Ising model on the fcc lattice, with J₁, J₂ and Y

The infinite fcc lattice consists of the integer points (x, y, z) with x + y + z even, with metric R² = x² + y² + z². Each site has a spin σ = ±1, and H = Σ J σᵢσⱼ + Σ Y σᵢσⱼσₖσₗ, counting each pair once, with couplings labelled by symmetry class. Y acts on every image of the square (1,−1,0), (0,0,0), (2,0,0), (1,1,0) (3 per site).

class | R² | example | pairs per site
1 | 2 | (0,0,0) to (1,1,0) | 6
2 | 4 | (0,0,0) to (2,0,0) | 3

Bound the ground-state energy per site, E₀, for (J₁, J₂, Y) = (2, 1, 1) and (3, 2, −1).

With spatial averages C = ⟨σᵢσⱼ⟩ and U = ⟨σᵢσⱼσₖσₗ⟩, the energy per site is E = 6J₁C₁ + 3J₂C₂ + 3YU. An inequality that holds in every state of a small cluster can be averaged over all the cluster's symmetry images. That makes it a linear constraint on these moments in any configuration, periodic or not. Below, a, b, c, … are the values on a cluster's sites, in order, and brackets give the classes of their pairs. Each step adds a constraint that the last optimum violates, and minimizes E again. The steps were picked from a wider search, with the final certificate known.

For (2, 1, 1), E = 12C₁ + 3C₂ + 3U. Term by term, E ≥ −18 at the moments (C₁, C₂, U) = (−1, −1, −1).
On the equilateral triangle a (0,0,0), b (1,1,0), c (1,0,1) [all pairs in class 1], ⟨(a+b+c)²⟩ = 3 + 6C₁ ≥ 1, as the sum is odd, so L₁ = 1 + 3C₁ ≥ 0. It was −2 at the last optimum; now linear programming gives E ≥ −10 at (−1/3, −1, −1).
On the right triangle a (0,0,0), b (2,0,0), c (1,1,0) [ac, bc in class 1; ab in 2], (a+b+c)² ≥ 1 gives L₂ = 1 + 2C₁ + C₂ ≥ 0. It was −2/3; now E ≥ −8 at (−1/3, −1/3, −1).
On the square a (1,−1,0), b (0,0,0), c (2,0,0), d (1,1,0) [ab, ac, bd, cd in 1; ad, bc in 2; abcd in U], ⟨(1−a)(1−b)(1−c)(1−d) + (1+a)(1+b)(1+c)(1+d)⟩ = 2 + 8C₁ + 4C₂ + 2U, so L₃ = 1 + 4C₁ + 2C₂ + U ≥ 0. It was −2; now E ≥ −5 at (−1/3, 2/3, −1).
On the square a (1,−1,0), b (0,0,0), c (2,0,0), d (1,1,0), add these lines, whose means follow the arrows:
  −(ad + bc) → −2C₂
  abcd → U
Over 2⁴ states the least sum is −1, so L₄ = 1 − 2C₂ + U ≥ 0. It was −4/3; now E ≥ −4 at (−1/3, 1/3, −1/3).
The certificate is E + 4 = L₁ + (9/4)L₃ + (3/4)L₄, in which no term is negative. From above, a search of periodic cells suggests σ = −1 only where 2x + z ≡ 0, 1 mod 4 (4-site cell, chalcopyrite-like order). Per cell 16 of 24 and 4 of 12 pairs are antiparallel, which matches the optimum, so E₀ = −4.
Relative to the ordering energy (a uniformly random configuration’s energy minus this one’s), 4, the gap went 350%, 150%, 100%, 25%, 0, and dropping one constraint reopens it to 50% (L₁), 100% (L₃) or 25% (L₄). For general couplings the multipliers are 2J₁ − J₂ − 2Y on L₁, (3J₂ + 6Y)/4 on L₃ and (6Y − 3J₂)/4 on L₄. Varying J₂ alone, the proof holds for −2 ≤ J₂ ≤ 2. Below −2 the structure is beaten by σ = −1 only where y ≡ 0 mod 2 (2-site cell, L1₀ order), with moments (−1/3, 1, 1). Above 2 it is beaten by σ = −1 only where x + y − z ≡ 0 mod 4 (2-site cell, L1₁ order), with moments (0, −1, 1).

For (3, 2, −1), E = 18C₁ + 6C₂ − 3U. With L₁ to L₄, E ≥ −11 at (−1/3, −1/3, 1).
On a (1,−1,0), b (0,0,0), c (2,0,0), d (1,1,0), e (1,0,1) [ab, ac, ae, bd, be, cd, ce, de in 1; ad, bc in 2], ⟨(a+b+c+d+e)²⟩ = 5 + 16C₁ + 4C₂ ≥ 1, so L₅ = 1 + 4C₁ + C₂ ≥ 0. It was −2/3; now E ≥ −9 at (0, −1, 1).
The certificate is E + 9 = (9/2)L₅ + (3/2)(1 + C₂) + 3(1 − U). Take σ = −1 only where x + y − z ≡ 0 mod 4 (2-site cell, L1₁ order). Per cell 6 of 12 and 6 of 6 pairs are antiparallel, which matches the optimum, so E₀ = −9.
Relative to the ordering energy, 9, the gap went 22%, 0, and dropping one constraint reopens it to 22% (L₅). The simpler choice of σ = +1 everywhere has moments (1, 1, 1), so the certificate's nonzero terms are L₅ = 6 and 1 + C₂ = 2, and it lies (9/2)·6 + (3/2)·2 = 30 above the lower bound.

The searches whose results were kept took 0.07 s, with candidate clusters and inequalities already listed.